Rotating before bounding: the Majorana–Hubbard model on a graph of six sites and seven bonds

The γᵢ are Hermitian, with γᵢγⱼ + γⱼγᵢ = 2δᵢⱼ, and act on 8 states, of both fermion parities. A string is a Hermitian product such as iγ₁γ₂, and squares to 1. Enclose the lowest eigenvalue E₀ of
  (a) H = 3iγ₁γ₂ + 3iγ₁γ₃ + 3iγ₂γ₄ + 3iγ₃γ₅ + 3iγ₃γ₆ + 3iγ₄γ₅ + 3iγ₄γ₆ − γ₃γ₄γ₅γ₆
  (b) H = 2iγ₁γ₂ + 2iγ₁γ₃ + 2iγ₂γ₄ + 2iγ₃γ₅ + 2iγ₃γ₆ + 2iγ₄γ₅ + 2iγ₄γ₆ + γ₃γ₄γ₅γ₆

Bounds, including intermediate ones, are rounded outwards (lower ones down, upper ones up). Percentages come from the rounded numbers as printed.

(a) A sum Σ aP of mutually anticommuting strings squares to Σ a², so it is at least −√(Σ a²). Splitting the terms into such groups,
  3iγ₁γ₃ + 3iγ₃γ₅ + 3iγ₃γ₆ ≥ −√(9 + 9 + 9) = −3√3
  3iγ₂γ₄ + 3iγ₄γ₅ + 3iγ₄γ₆ ≥ −√(9 + 9 + 9) = −3√3
  3iγ₁γ₂ − γ₃γ₄γ₅γ₆ ≥ −4 (term by term)
and E₀ ≥ −4 − 6√3 ≥ −14.3924.

A unitary U = exp(iθG/2) keeps the spectrum but changes this bound, so G and θ can be chosen to improve it. A string P that anticommutes with G becomes U†PU = cP + i·sPG, where c = cos θ and s = sin θ. G = iγ₃γ₄ with c = 0.6, s = −0.8 sends
  3iγ₁γ₃ → (9i/5)γ₁γ₃ + (12i/5)γ₁γ₄, 3iγ₂γ₄ → (9i/5)γ₂γ₄ − (12i/5)γ₂γ₃, 3iγ₃γ₅ → (9i/5)γ₃γ₅ + (12i/5)γ₄γ₅, 3iγ₃γ₆ → (9i/5)γ₃γ₆ + (12i/5)γ₄γ₆, 3iγ₄γ₅ → (9i/5)γ₄γ₅ − (12i/5)γ₃γ₅, 3iγ₄γ₆ → (9i/5)γ₄γ₆ − (12i/5)γ₃γ₆
and gives H′ = 3iγ₁γ₂ + (9i/5)γ₁γ₃ + (12i/5)γ₁γ₄ + (9i/5)γ₂γ₄ − (12i/5)γ₂γ₃ − (3i/5)γ₃γ₅ + (21i/5)γ₄γ₅ − (3i/5)γ₃γ₆ + (21i/5)γ₄γ₆ − γ₃γ₄γ₅γ₆.
G = γ₂γ₄γ₅γ₆ with c = 0.96, s = −0.28 sends
  3iγ₁γ₂ → (72i/25)γ₁γ₂ + 0.84γ₁γ₄γ₅γ₆, (12i/5)γ₁γ₄ → (288i/125)γ₁γ₄ − 0.672γ₁γ₂γ₅γ₆, −(12i/5)γ₂γ₃ → −(288i/125)γ₂γ₃ + 0.672γ₃γ₄γ₅γ₆, −(3i/5)γ₃γ₅ → −(72i/125)γ₃γ₅ + 0.168γ₂γ₃γ₄γ₆, −(3i/5)γ₃γ₆ → −(72i/125)γ₃γ₆ − 0.168γ₂γ₃γ₄γ₅, −γ₃γ₄γ₅γ₆ → −0.96γ₃γ₄γ₅γ₆ − (7i/25)γ₂γ₃
and gives H″ = (72i/25)γ₁γ₂ + 0.84γ₁γ₄γ₅γ₆ + (9i/5)γ₁γ₃ + (288i/125)γ₁γ₄ − 0.672γ₁γ₂γ₅γ₆ + (9i/5)γ₂γ₄ − (323i/125)γ₂γ₃ − 0.288γ₃γ₄γ₅γ₆ − (72i/125)γ₃γ₅ + 0.168γ₂γ₃γ₄γ₆ + (21i/5)γ₄γ₅ − (72i/125)γ₃γ₆ − 0.168γ₂γ₃γ₄γ₅ + (21i/5)γ₄γ₆.

Grouping again,
  (72i/25)γ₁γ₂ + (9i/5)γ₁γ₃ − (323i/125)γ₂γ₃ ≥ −4.268
  (288i/125)γ₁γ₄ + (9i/5)γ₂γ₄ + (21i/5)γ₄γ₅ + (21i/5)γ₄γ₆ − 0.672γ₁γ₂γ₅γ₆ ≥ −6.655
  −(72i/125)γ₃γ₅ − (72i/125)γ₃γ₆ + 0.84γ₁γ₄γ₅γ₆ ≥ −1.171
  −0.168γ₂γ₃γ₄γ₅ + 0.168γ₂γ₃γ₄γ₆ − 0.288γ₃γ₄γ₅γ₆ ≥ −0.374
so E₀ ≥ −12.468.

For an upper bound, use the original H and start from the state with iγ₁γ₂ = iγ₃γ₅ = iγ₄γ₆ = −1. Apply U in turn for
  G = iγ₂γ₃, c₁ = 12/13, s₁ = 5/13
  G = γ₂γ₃γ₅γ₆, c₂ = 12/13, s₂ = 5/13
Only products of the fixed strings have nonzero means in the starting state, so ⟨iγ₁γ₂⟩ = −c₁c₂ = −144/169, ⟨iγ₁γ₃⟩ = −s₁c₂ = −60/169, ⟨iγ₂γ₄⟩ = −c₁s₂ = −60/169, ⟨iγ₃γ₅⟩ = −c₁ = −12/13, ⟨iγ₃γ₆⟩ = ⟨iγ₄γ₅⟩ = 0, ⟨iγ₄γ₆⟩ = −c₂ = −12/13, ⟨γ₃γ₄γ₅γ₆⟩ = c₁c₂ = 144/169. This gives ⟨H⟩ = 3·(−144/169) + 3·(−60/169) + 3·(−60/169) + 3·(−12/13) + 3·(−12/13) − 144/169 = −144/13 ≤ −11.0769.

Hence −12.468 ≤ E₀ ≤ −11.0769, a gap of 13% of the trial energy's depth below the spectrum's mean (at 0). Numerically (uncertified) E₀ ≈ −11.5170, so the lower bound has 68% of the slack.

(b) Grouping the terms,
  2iγ₁γ₃ + 2iγ₃γ₅ + 2iγ₃γ₆ ≥ −√(4 + 4 + 4) = −2√3
  2iγ₂γ₄ + 2iγ₄γ₅ + 2iγ₄γ₆ ≥ −√(4 + 4 + 4) = −2√3
  2iγ₁γ₂ + γ₃γ₄γ₅γ₆ ≥ −3 (term by term)
and E₀ ≥ −3 − 4√3 ≥ −9.9283.

G = iγ₃γ₄ with c = 0.6, s = −0.8 sends
  2iγ₁γ₃ → (6i/5)γ₁γ₃ + (8i/5)γ₁γ₄, 2iγ₂γ₄ → (6i/5)γ₂γ₄ − (8i/5)γ₂γ₃, 2iγ₃γ₅ → (6i/5)γ₃γ₅ + (8i/5)γ₄γ₅, 2iγ₃γ₆ → (6i/5)γ₃γ₆ + (8i/5)γ₄γ₆, 2iγ₄γ₅ → (6i/5)γ₄γ₅ − (8i/5)γ₃γ₅, 2iγ₄γ₆ → (6i/5)γ₄γ₆ − (8i/5)γ₃γ₆
and gives H′ = 2iγ₁γ₂ + (6i/5)γ₁γ₃ + (8i/5)γ₁γ₄ + (6i/5)γ₂γ₄ − (8i/5)γ₂γ₃ − (2i/5)γ₃γ₅ + (14i/5)γ₄γ₅ − (2i/5)γ₃γ₆ + (14i/5)γ₄γ₆ + γ₃γ₄γ₅γ₆.
G = iγ₁γ₃ with c = 0.6, s = −0.8 sends
  2iγ₁γ₂ → (6i/5)γ₁γ₂ − (8i/5)γ₂γ₃, (8i/5)γ₁γ₄ → (24i/25)γ₁γ₄ + (32i/25)γ₃γ₄, −(8i/5)γ₂γ₃ → −(24i/25)γ₂γ₃ − (32i/25)γ₁γ₂, −(2i/5)γ₃γ₅ → −(6i/25)γ₃γ₅ + (8i/25)γ₁γ₅, −(2i/5)γ₃γ₆ → −(6i/25)γ₃γ₆ + (8i/25)γ₁γ₆, γ₃γ₄γ₅γ₆ → 0.6γ₃γ₄γ₅γ₆ − 0.8γ₁γ₄γ₅γ₆
and gives H″ = −(2i/25)γ₁γ₂ − (64i/25)γ₂γ₃ + (6i/5)γ₁γ₃ + (24i/25)γ₁γ₄ + (32i/25)γ₃γ₄ + (6i/5)γ₂γ₄ − (6i/25)γ₃γ₅ + (8i/25)γ₁γ₅ + (14i/5)γ₄γ₅ − (6i/25)γ₃γ₆ + (8i/25)γ₁γ₆ + (14i/5)γ₄γ₆ + 0.6γ₃γ₄γ₅γ₆ − 0.8γ₁γ₄γ₅γ₆.

Grouping again,
  −(2i/25)γ₁γ₂ + (8i/25)γ₁γ₅ + (8i/25)γ₁γ₆ ≥ −0.46
  (6i/5)γ₁γ₃ − (64i/25)γ₂γ₃ + 0.6γ₃γ₄γ₅γ₆ ≥ −2.891
  (24i/25)γ₁γ₄ + (6i/5)γ₂γ₄ + (32i/25)γ₃γ₄ + (14i/5)γ₄γ₅ + (14i/5)γ₄γ₆ ≥ −4.437
  −(6i/25)γ₃γ₅ − (6i/25)γ₃γ₆ − 0.8γ₁γ₄γ₅γ₆ ≥ −0.87
so E₀ ≥ −8.658.

For an upper bound, use the original H and start from the state with iγ₁γ₂ = iγ₄γ₅ = iγ₃γ₆ = −1. Apply U in turn for
  G = iγ₁γ₆, c₁ = 12/13, s₁ = 5/13
  G = iγ₂γ₅, c₂ = 12/13, s₂ = 5/13
Then ⟨iγ₁γ₂⟩ = ⟨γ₃γ₄γ₅γ₆⟩ = −c₁c₂ = −144/169, ⟨iγ₁γ₃⟩ = −s₁ = −5/13, ⟨iγ₂γ₄⟩ = −s₂ = −5/13, ⟨iγ₃γ₅⟩ = ⟨iγ₄γ₆⟩ = 0, ⟨iγ₃γ₆⟩ = −c₁ = −12/13, ⟨iγ₄γ₅⟩ = −c₂ = −12/13. This gives ⟨H⟩ = 2·(−144/169) + 2·(−5/13) + 2·(−5/13) + 2·(−12/13) + 2·(−12/13) − 144/169 = −1316/169 ≤ −7.7869.

Hence −8.658 ≤ E₀ ≤ −7.7869, a gap of 11% of the trial energy's depth below the spectrum's mean (at 0). Numerically E₀ ≈ −7.9330, so the lower bound has 83% of the slack.